Barta's bound for the XXZ model on a centred wheel with 5 spokes

For 6 spins 1/2, H = Σ (−SᵢˣSⱼˣ − SᵢʸSⱼʸ + 0.5 SᵢᶻSⱼᶻ) over 10 bonds: 1–2, 1–5, 1–6, 2–3, 2–6, 3–4, 3–6, 4–5, 4–6, 5–6. Bound the lowest energy E with total Sᶻ = 0, and the step from E to the lowest energy with Sᶻ = 1.

Bounds are rounded outwards (lower ones down, upper ones up) unless marked “about”. Errors and the step's range come from the printed bounds.

Every exchange element is −1/2, though the graph has odd loops, so E ≥ min Hψ/ψ for any ψ > 0 on the 20 configurations with 3 spins down. If a counts antiparallel bonds, ψ = 1 has Hψ/ψ = 1.25 − 0.75a. As a is at most 7 and averages 10×2×3×3/(6×5) = 6, −4 ≤ E ≤ −3.250.

Take ψ = tᵃ with t = 1.27. Exchanging an antiparallel bond's spins adds −½t^(the change in a) to the diagonal energy. The worst configuration at each a:
a | configurations | down spins of the worst | Hψ/ψ
7 | 10 | {1,2,4} | −0.5 − ½(4 + 3t⁻²) ≥ −3.431
5 | 10 | {1,2,3} | −½(3t² + 2) ≥ −3.420
So E ≥ −3.431. Raising t worsens the row a = 5, and lowering it a = 7. Numerically, those values of a hold 28% and 72% of the true state's weight.

For comparison, a star of d bonds with Sᶻ = m has its lowest level at −Δ/4 − ½√((d+1)²/4 + (Δ² − 1)m²) if |m| ≤ (d − 1)/2, where Δ = 0.5 is the zz coupling. Its polarized states, at Δd/4, lie higher. H is half the sum of the stars of 3 and 5 bonds around every site, with the minima −0.125 − 4/4 and −0.125 − 6/4, so E ≥ ½(−5×1.125 − 1.625) = −3.625.

The eigenvector certifies −3.42706 ≤ E ≤ −3.42705. Barta's and Rayleigh's bounds, each optimized, with parameters counted after symmetry and errors relative to that upper end:
  tᵃ (1 parameter): −3.42706 (<0.001%) and −3.42705 (<0.001%)
  a factor per bond (1 parameter): −3.42706 (<0.001%) and −3.42705 (<0.001%)
  + pairs at distance 2 (1 parameter): −3.42706 (<0.001%) and −3.42705 (<0.001%)
Rayleigh's best t is about 1.272, and at its unrounded value Barta's bound is about −3.42706.

With 2 spins down, such functions give [−2.88746, −2.88745]. So by them alone the step lies between −2.88746 + 3.42705 = 0.53959 and −2.88745 + 3.42706 = 0.53961. That sector's eigenvector certifies [−2.88746, −2.88745], and the two eigenvectors put the difference in [0.53959, 0.53961].